The vertical singlet–triplet gap of quinolizinium, by partitioning

Quinolizinium, C₉H₈N⁺, has the SMILES c1cc[n+]2ccccc2c1, whose order numbers its heavy atoms. It is held planar, with these (y, z) in Å and their images under y → −y: C1 (−2.43, 0.70), C2 (−2.39, −0.72), C3 (−1.20, −1.37), N4 (0, −0.67), C8 (1.25, 1.40), C9 (0, 0.73). Hydrogens lie on the outer bisectors, with C–H = 1.09 Å. Ĥ is the Coulomb Hamiltonian of 8 of its 10 valence π electrons (60 electrons in all are frozen) in 8 orbitals: π₂² π₃² π₄² π₅² of Hartree–Fock (RHF) in 6-31G, and the lowest 4 of the 5 virtual π combinations closest to the STO-3G space. Its rounded integrals define a finite-basis problem, not the continuum one. Energies are in mEh, with totals counted from E(RHF) = −399.564 Eh. The Fock levels are π₂ −633 (18% each on C2 and C6), π₃ −611 (21% each on C10 and C8), π₄ −540 (22% each on C2 and C6), π₅ −477 (19% each on C10 and C8), π₆ −40 (24% on C9), π₇ −16, π₈ 78 (16% each on C3 and C5) and π₉ 190 (19% each on C1 and C7). Percentages are uncertified weights of orbitals on atoms and, below, of vectors in excitations i → a of the RHF determinant (only the largest are listed). The active orbitals are then relaxed to minimize the mean energy of the two states below (CASSCF), and keep their names.

Bound G = E(triplet) − E(singlet) between the lowest states of each spin in these orbitals (labels in C₂v), from growing sets of perturbatively selected configurations. Bounds are rounded outwards. Widths are taken from the printed bounds; other table entries, intermediate steps and diagnostics use unrounded values.

As an exception, the bounds on G come from the printed bounds on the two energies. The Ritz bound U is rounded up.

Each set starts from the heaviest configuration in its spin's lowest state, as found by an untimed diagonalization. The kept configurations give a Ritz bound U, with residual r. Replacing Ĥ's block among the others by anything smaller gives a lower bound, as a small Schur complement. Two choices are a flat floor q, and a scaled diagonal U + κ(D − U), with D each configuration's mean energy. The best q and κ are found from that whole block, and proved by Cholesky factorizations. For small r, the scaled bound is usually about U − e₂/κ, where e₂ = Σr²/(D − U) is the second-order correction.

The singlet (900 ¹A₁ states) starts from RHF's occupations. Its largest second-order terms are 8.06 (π₄ π₅ → π₆ π₇), 5.68 (π₅² → π₇²) and 4.95 (π₃ π₅ → π₇ π₈). With a residual norm of 240.43 and q = 161, the flat bound is 81.31 − √(79.69² + 240.43²) ≈ −172.0.
kept | ms | U | ‖r‖ | q | flat bound | e₂ | κ | scaled bound | state that limits κ
1 | 230 | 1.7 | 240 | 161 | −172.0 | 79.2 | 0.27 | −158.4 | 21% π₅² → π₇²
6 | 240 | −16.6 | 224 | 172 | −169.0 | 61.6 | 0.34 | −143.0 | 16% π₄ → π₆
20 | 230 | −46.1 | 181 | 183 | −153.4 | 34.6 | 0.41 | −120.8 | 14% π₄ → π₆
67 | 220 | −79.1 | 98.0 | 204 | −121.1 | 7.07 | 0.49 | −95.6 | 2.8% π₂ π₄ π₅² → π₆² π₇ π₈
177 | 250 | −84.5 | 67.5 | 327 | −98.6 | 2.96 | 0.56 | −90.5 | 3.9% π₂² π₅ → π₆ π₇ π₈
405 | 510 | −87.4 | 32.8 | 373 | −90.6 | 0.629 | 0.66 | −88.5 | 5.4% π₂ π₄ π₅ → π₆² π₈
With 177 kept, the scaled bound is 2.4 under the uncertified −88.123, and the flat one 10. Plain U − e₂ is no bound: with 1 kept it gives −77.5, above that −88.123.

The triplet (1168 ³A₁ states) starts from π₅ → π₇. Left outside is a state that is 29% π₄ → π₆, too low for a useful κ. With a residual norm of 238.74 and q = 132, the flat bound is 146.89 − √(14.89² + 238.74²) ≈ −92.4.
kept | ms | U | ‖r‖ | q | flat bound | e₂ | κ | scaled bound | state that limits κ
1 | 280 | 161.8 | 239 | 132 | −92.4 | – | – | – | 29% π₄ → π₆
6 | 490 | 119.5 | 216 | 158 | −78.9 | 65.8 | 0.13 | −52.6 | 66% π₄ → π₆
23 | 480 | 106.9 | 204 | 217 | −57.9 | 52.5 | 0.28 | −17.8 | 43% π₂ → π₇
82 | 460 | 71.4 | 154 | 255 | −44.6 | 24.2 | 0.42 | 10.7 | 6.4% π₂ π₅ → π₆ π₈
220 | 500 | 49.7 | 90.5 | 293 | 5.6 | 6.47 | 0.51 | 35.0 | 5.0% π₃ π₄ → π₆²
527 | 960 | 43.7 | 49.8 | 612 | 38.5 | 1.71 | 0.65 | 40.7 | 3.8% π₂ π₃ π₄ π₅ → π₆² π₇²
With 220 kept, the scaled bound is 6.7 under the uncertified 41.682, and the flat one 36. Plain U − e₂ is no bound: with 6 kept it gives 53.7, above that 41.682. Ignoring the signs outside the kept 220, as Gershgorin's discs do, would cut κ from 0.51 to −0.97.

Factorizations show that no other symmetry of either spin in this space falls below its bound. Row by row, with the better lower bound, G lies in [−94.1, 320.2], [−36.0, 262.5], [28.3, 227.7], [89.8, 167.0], [119.5, 140.2] and [128.1, 132.2]. The last is [3.48, 3.60] eV, with a width of 3.2% of the uncertified |G| = 129.8 mEh. In this space the singlet is lower, as row 3 is the first to show.